Bounds on the lowest ²A₁ and ⁴B₂ levels of HeH₅⁴⁺ (regular hexagon, R = 2 bohr)

Three electrons move in the continuum around fixed nuclei: He, H(1), H(2), H(3), H(4) and H(5) go round a regular hexagon of side R, where R = 2. In atomic units Ĥ = h₁ + h₂ + h₃ + 1/r₁₂ + 1/r₁₃ + 1/r₂₃, with h = −∇²/2 − 2/r_He − 1/r_H(1) − 1/r_H(2) − 1/r_H(3) − 1/r_H(4) − 1/r_H(5). Energies omit the nuclear repulsion, 4·1/2 + 2·2/2 + 4·1/3.464 + 2·2/3.464 + 2·1/4 + 2/4 ≈ 7.309. The point group is C2v, with He at (0, 0, 1.71), H(1) at (0, 1.73, 0.71), H(2) at (0, 1.73, −1.29) and H(3) at (0, 0, −2.29) and the others placed by symmetry. In each of the sectors ²A₁ (totally symmetric) and ⁴B₂ (transforming like y), the levels are E₀ ≤ E₁ ≤ …, with each multiplet counted once. Enclose E₀.

Bounds are rounded outwards (lower ones and ρ down, upper ones up). Percentage gaps come from the printed numbers.

The simplest bound unites the centres. With the hydrogen-like g_A = −∇²/2 − 7/r_A, h = (2/7)g_He + (1/7)g_H(1) + (1/7)g_H(2) + (1/7)g_H(3) + (1/7)g_H(4) + (1/7)g_H(5), so dropping the repulsion and filling each g's shells gives at least −55.125 for doublets (1s² 2s) and −36.75 for quartets (1s 2s 2p). The states of h below −1.21 are counted by the eigenvalues above 1 of its Birman–Schwinger kernel. Expanding that in 1710 Sturmians, with a bound on the rest, shows that eigenvalue number 24 is at most 0.992, so there are only 23: 10×a₁ + 6×b₂ + 5×b₁ + 2×a₂. Gaussian orbitals |i⟩ approximate those, and 2×a₁ more allow for correlation. Bounds on their residuals prove h ≥ Σ eᵢ|i⟩⟨i| − 1.21(1 − P), where P projects on all 25. These are the main ones used below, with their radius about the centre of charge, their mean inverse distance from each kind of centre (which shows where they sit) and their e:

orbital | √⟨r²⟩ | ⟨1/r_He⟩ | ⟨1/r_H(1)⟩ | ⟨1/r_H(2)⟩ | ⟨1/r_H(3)⟩ | e
1a₁ | 1.81 | 1.93 | 0.53 | 0.30 | 0.26 | −3.869
2a₁ | 1.94 | 0.49 | 0.49 | 0.58 | 0.59 | −2.931
1b₂ | 2.07 | 0.48 | 0.71 | 0.49 | 0.34 | −2.786
3a₁ | 2.26 | 0.51 | 0.56 | 0.45 | 0.74 | −2.492
2b₂ | 2.4 | 0.41 | 0.48 | 0.66 | 0.44 | −2.314
1b₁ | 2.2 | 0.55 | 0.44 | 0.35 | 0.32 | −2.193
4a₁ | 2.4 | 0.50 | 0.49 | 0.45 | 0.35 | −2.078
1a₂ | 2.7 | 0.37 | 0.42 | 0.37 | 0.31 | −1.733

Without repulsion a configuration has its bare energy, the sum of its e. Bazley's projection restores part of the repulsion: by Cauchy–Schwarz, 1/r₁₂ is at least the operator that is (Q r₁₂ Q)⁻¹ on a set Q of orbital pairs and 0 elsewhere. One use of it is to split Ĥ into pairs, as half the sum of hᵢ + hⱼ + 2/rᵢⱼ. Each term is then above −6.112 (³A₁) as a triplet and −6.186 (¹A₁) as a singlet. That gives (3/4)(−6.112 − 6.186) ≥ −9.224 for doublets, which have on average 3/2 pairs of each kind, and (3/2)(−6.112) ≥ −9.168 for quartets, whose three pairs are all triplets. With the three projected repulsions kept together, a state with an electron outside P is only known to lie above the other two electrons' bound plus that electron's −1.21. That is a ceiling on the bounds, at −6.823 − 1.21 = −8.033 for doublets and −6.439 − 1.21 = −7.649 for quartets. With all pairs in Q, the sectors with the lowest bounds are:

sector | lowest configuration | bare | configurations | E₀ ≥
²A₁ | (1a₁)² 2a₁ | −3.869 − 3.869 − 2.931 = −10.669 | 1472 | −9.027
²B₂ | (1a₁)² 1b₂ | −3.869 − 3.869 − 2.786 = −10.524 | 1348 | −8.812
²B₁ | (1a₁)² 1b₁ | −3.869 − 3.869 − 2.193 = −9.931 | 1248 | −8.206
²A₂ | (1a₁)² 1a₂ | −3.869 − 3.869 − 1.733 = −9.471 | 1132 | ceiling
⁴B₂ | 1a₁ 2a₁ 1b₂ | −3.869 − 2.931 − 2.786 = −9.586 | 602 | −8.480
⁴A₁ | 1a₁ 2a₁ 3a₁ | −3.869 − 2.931 − 2.492 = −9.292 | 592 | −8.207
⁴B₁ | 1a₁ 2a₁ 1b₁ | −3.869 − 2.931 − 2.193 = −8.993 | 564 | −7.853
⁴A₂ | 1a₁ 1b₂ 1b₁ | −3.869 − 2.786 − 2.193 = −8.848 | 542 | −7.655

The next bare energies in ²A₁ are (1a₁)² 3a₁ at −10.230, (1a₁)² 4a₁ at −9.816 and 1a₁ (2a₁)² at −9.731. The next bare energies in ⁴B₂ are 1a₁ 1b₂ 3a₁ at −9.147, 1a₁ 2a₁ 2b₂ at −9.114 and 1a₁ 1b₂ 4a₁ at −8.733. With Q limited to pairs of the lowest orbitals (42 s in all), the ceiling and the first two levels' bounds are:

orbitals | ²A₁ ceiling | E₀ ≥ | E₁ ≥ | ⁴B₂ ceiling | E₀ ≥ | E₁ ≥
2 | −8.076 | −9.443 | −9.359 | −7.866 | −9.241 | −9.149
3 | −8.074 | −9.357 | −9.071 | −7.664 | −8.769 | −8.752
4 | −8.066 | −9.076 | −8.935 | −7.660 | −8.765 | −8.517
6 | −8.063 | −9.071 | −8.932 | −7.659 | −8.504 | −8.332
9 | −8.054 | −9.056 | −8.590 | −7.653 | −8.496 | −8.079
13 | −8.044 | −9.043 | −8.567 | −7.650 | −8.488 | −8.046
23 | −8.037 | −9.033 | −8.556 | −7.649 | −8.481 | −8.037
24 | −8.036 | −9.032 | −8.555 | −7.649 | −8.481 | −8.037
25 | −8.033 | −9.027 | −8.553 | −7.649 | −8.480 | −8.036

For a normalized ψ of K symmetrized correlated Gaussians, λ = ⟨Ĥ⟩ is an upper bound and r = (Ĥ − λ)ψ is the residual. If λ < ρ ≤ E₁, then (Ĥ − E₀)(Ĥ − ρ) ≥ 0, which gives Temple's E₀ ≥ λ − ‖r‖²/(ρ − λ). Even with half its kinetic energy, h is certified to stay above −7.5. So with T the electrons' kinetic energy and any s > 0, Ĥ + c ≥ (T + s)/2 for c = 22.5 + s/2. Dividing the product by Ĥ + c discounts the residual's short wavelengths, and gives the weighted bound E₀ ≥ λ − μ(ρ + c)/(ρ − λ) for a certified μ ≥ 2⟨r|(T + s)⁻¹|r⟩. Both norms are rounded up far enough to cover the rounding of λ.

²A₁ has ρ = −8.553, s = 5 and c = 25:

K | λ | ‖r‖² | μ | Temple's bound | weighted bound | seconds
2 | −8.672 | 6.83 | 0.223 | −66.1 | −39.493 | 0.2
4 | −8.758 | 5.18 | 0.134 | −34.1 | −19.509 | 0.5
8 | −8.829 | 4.23 | 0.0820 | −24.2 | −13.716 | 1.3
16 | −8.867 | 3.28 | 0.0391 | −19.4 | −10.916 | 3.2
32 | −8.885 | 2.05 | 0.0187 | −15.06 | −9.812 | 11
64 | −8.894 | 1.44 | 0.00805 | −13.12 | −9.283 | 33
128 | −8.897 | 0.842 | 0.00254 | −11.35 | −9.019 | 140

In the last row ρ − λ = 0.344, so the weighted bound subtracts 0.00254·16.447/0.344 ≤ 0.122.

⁴B₂ has ρ = −8.036, s = 5 and c = 25:

K | λ | ‖r‖² | μ | Temple's bound | weighted bound | seconds
2 | −8.178 | 5.54 | 0.231 | −47.2 | −35.775 | 0.2
4 | −8.297 | 5.31 | 0.169 | −28.7 | −19.282 | 0.4
8 | −8.369 | 3.64 | 0.0791 | −19.3 | −12.399 | 1
16 | −8.412 | 2.38 | 0.0411 | −14.75 | −10.267 | 2.7
32 | −8.432 | 1.91 | 0.0178 | −13.26 | −9.195 | 8.1
64 | −8.440 | 1.22 | 0.00701 | −11.46 | −8.735 | 34
128 | −8.4435 | 0.639 | 0.00227 | −10.02 | −8.5380 | 120

In the last row ρ − λ = 0.4075, so the weighted bound subtracts 0.00227·16.964/0.4075 ≤ 0.0945.

Here are the lower bounds together. In brackets is each one's gap to the best upper bound, relative to the ionization energy (the ion's ground energy, from a separate trial function, less this level's upper bound: −6.724 + 8.897 = 2.173 for ²A₁) and the mean electron repulsion (1.057 for ⁴B₂).

method | ²A₁ | ⁴B₂
united centres | −55.125 (2127%) | −36.75 (2678%)
bare | −10.669 (82%) | −9.586 (108%)
pairs | −9.224 (15%) | −9.168 (69%)
Bazley, 25 orbitals | −9.027 (6.0%) | −8.480 (3.5%)
Temple | −11.35 (113%) | −10.02 (149%)
weighted | −9.019 (5.6%) | −8.5380 (8.9%)
E₀ ∈ | [−9.019, −8.897] | [−8.480, −8.4435]

⁴B₂ − ²A₁ is in [0.417, 0.5755], and the first row whose bound on ⁴B₂ proves that order is "Bazley, 25 orbitals". Adding at least 7.309 for the centres puts ²A₁ above −1.710, at least 1.637 above separated ground-state He + H + H⁺ + H⁺ + H⁺ + H⁺ (at most −(2 − 5/16)² − 1/2 ≤ −3.347, by a screened 1s² trial function). Adding at least 7.309 for the centres puts ⁴B₂ above −1.171, at least 1.829 above separated ground-state He⁺ + H + H + H⁺ + H⁺ + H⁺ (−2 − 1/2 − 1/2 = −3). The lowest doublet is ²A₁, as the same methods give ²B₂ ≥ −8.812, ²B₁ ≥ −8.206 and at least −8.033 in every other sector. The lowest quartet is ⁴B₂, as the same methods give ⁴A₁ ≥ −8.207, ⁴B₁ ≥ −7.853 and ⁴A₂ ≥ −7.655. The last trial functions have these means, which are not bounds (Σ runs over the electrons or their pairs, and equivalent centres are averaged):

state | kinetic energy | r₁₂ | Σ1/rᵢⱼ | Σ1/r_He | Σ1/r_H(1) | Σ1/r_H(2) | Σ1/r_H(3)
²A₁ | 3.425 | 2.81 | 1.519 | 3.520 | 1.463 | 1.257 | 1.361
⁴B₂ | 3.389 | 3.18 | 1.057 | 2.735 | 1.579 | 1.482 | 1.298